Certified bond orders and charges of isoindole in the Hubbard model

The molecule is C₈H₇N, with the SMILES c1ccc2c[nH]cc2c1. Its nine heavy atoms, numbered in that order, have one π orbital each, and the 10 bonds are 1–2–…–9, 1–9 and 4–8. The Hamiltonian is H = −t Σ hᵢⱼ + Σ εᵢnᵢ + U Σ nᵢ↑nᵢ↓, where hᵢⱼ = Σσ (c†ᵢσ cⱼσ + h.c.) hops along a bond. Here t = 1 and U = 2, so energies are in units of t. The site energy εᵢ is −2.5 on nitrogen 6, and 0 elsewhere.

Consider the lowest state of this finite lattice model with 10 π electrons and total spin S = Sᶻ = 0, or the equal mixture if there are several. We bound its expectation values of 12 local operators X, such as h₁₉, n₆, n₃↑n₃↓ and S₁·S₉. A bond's order is ⟨hᵢⱼ⟩/2.

Bounds are rounded outwards (lower ones down, upper ones up). Ratios and percentages come from the printed numbers.

The Hückel levels are −3.239, −2.055, −1.194, −1.167, −0.295, 0.627, 1.295, 1.334 and 2.194, so 10 free electrons close a shell below a gap of 0.922. Atom by atom, the frontier orbitals are (0.26, −0.26, −0.34, 0.16, 0.54, 0, −0.54, −0.16, 0.34) at −0.295 and (0.27, 0.27, −0.44, 0.01, 0.44, −0.28, 0.44, 0.01, −0.44) at 0.627. A Lanczos vector of spin 0 over 15,876 determinants shows that the lowest singlet has ⟨H⟩ ≤ −10.7046, against −10.1453 for the best determinant found, a correlation energy of 0.5593. So that singlet's ⟨X⟩ lies between the least and greatest values over all moments that obey its ceiling on ⟨H⟩, make ⟨A†B⟩ a positive semidefinite matrix, and have ⟨A†Z⟩ = 0 for Z = Σnᵢ − 10 and the total Sᶻ and S⁺. They are also invariant under spin rotations and the symmetry (1↔2, 3↔9, 4↔8, 5↔7). A and B run over 1, cᵢσ, nᵢ, nᵢ↑nᵢ↓, cᵢ↑cᵢ↓ and the spins Sᵢ and the families below, together with adjoints, spin-rotated images and i ↔ j.

level | added | moments | ⟨H⟩ ≥ | room under the ceiling | room/correlation energy | seconds for all X
1 | nᵢ↓cᵢ↑ on the 9 atoms | 202 | −11.0402 | 0.3356 | 60% | 3.2
2 | Sᶻᵢcⱼ↑ + S⁻ᵢcⱼ↓ on the 10 bonds | 430 | −10.8475 | 0.1429 | 26% | 9.4
3 | Sᶻᵢcₖ↑ + S⁻ᵢcₖ↓ on the 13 pairs i, k two bonds apart; c†c and cc on all 36 pairs (the D, Q and G conditions) | 1670 | −10.7505 | 0.0459 | 8.2% | 260
4 | stationarity conditions, ⟨[H, A†B]⟩ = 0, true of any eigenstate, for A and B of the form cᵢ↑ or nᵢ↓cᵢ↑ | 1686 | −10.7477 | 0.0431 | 7.7% | 220

Each end of each interval on ⟨X⟩ has its own verified certificate.

X | free electrons | level 1 | level 2 | level 3 | level 4 | symmetry-averaged trial state
h₁₂ | 1.131 | [0.38, 1.71] | [0.63, 1.52] | [0.805, 1.324] | [0.965, 1.170] | 1.066
h₁₉ | 1.511 | [0.74, 1.75] | [1.00, 1.66] | [1.208, 1.576] | [1.327, 1.477] | 1.426
h₃₄ | 1.017 | [0.47, 1.47] | [0.64, 1.31] | [0.778, 1.167] | [0.905, 1.036] | 0.965
h₄₅ | 1.357 | [0.65, 1.63] | [0.90, 1.54] | [1.059, 1.425] | [1.186, 1.314] | 1.264
h₄₈ | 0.907 | [0.25, 1.47] | [0.48, 1.29] | [0.671, 1.128] | [0.841, 0.975] | 0.918
h₁₉ − h₄₈ | 0.604 | [−0.34, 1.16] | [−0.02, 0.94] | [0.232, 0.765] | [0.404, 0.590] | 0.508
n₃ | 1.006 | [0.77, 1.29] | [0.86, 1.19] | [0.927, 1.108] | [0.998, 1.038] | 1.016
n₆ | 1.746 | [1.32, 1.94] | [1.45, 1.87] | [1.554, 1.789] | [1.647, 1.710] | 1.679
n₃↑n₃↓ | 0.253 | [0.03, 0.35] | [0.083, 0.282] | [0.124, 0.240] | [0.163, 0.201] | 0.183
n₆↑n₆↓ | 0.762 | [0.36, 0.94] | [0.49, 0.87] | [0.580, 0.797] | [0.663, 0.725] | 0.696
S₁·S₉ | −0.214 | [−0.64, 0.64] | [−0.46, −0.14] | [−0.395, −0.225] | [−0.347, −0.269] | −0.313
S₅·S₆ | −0.070 | [−0.51, 0.51] | [−0.208, −0.019] | [−0.145, −0.058] | [−0.119, −0.075] | −0.097

Level 3 proves that bond 1–9 has a higher order than 4–8, that the interaction lowers ⟨n₃↑n₃↓⟩ and that the interaction lowers ⟨S₁·S₉⟩. No level proves that atom 3 has a negative π charge, as in the trial state. Subtracting level 4's intervals of h₁₉ and h₄₈ would give [0.352, 0.636], 1.53 times as wide as bounding the difference itself. Stationarity narrows the intervals by 49% for S₅·S₆ up to 78% for n₃.

A worse trial state raises the ceiling. At level 3 the interval for h₄₈ then grows like this:

ceiling raised by | room | interval | width/√room
0 | 0.0459 | [0.671, 1.128] | 2.1
0.05 | 0.0959 | [0.564, 1.222] | 2.1
0.1 | 0.1459 | [0.481, 1.291] | 2.1
0.7 | 0.7459 | [−0.086, 1.685] | 2.1

From the first row to the third, the width goes as the room to the power 0.49, near the ½ expected if the least energy at fixed ⟨X⟩ is quadratic in ⟨X⟩.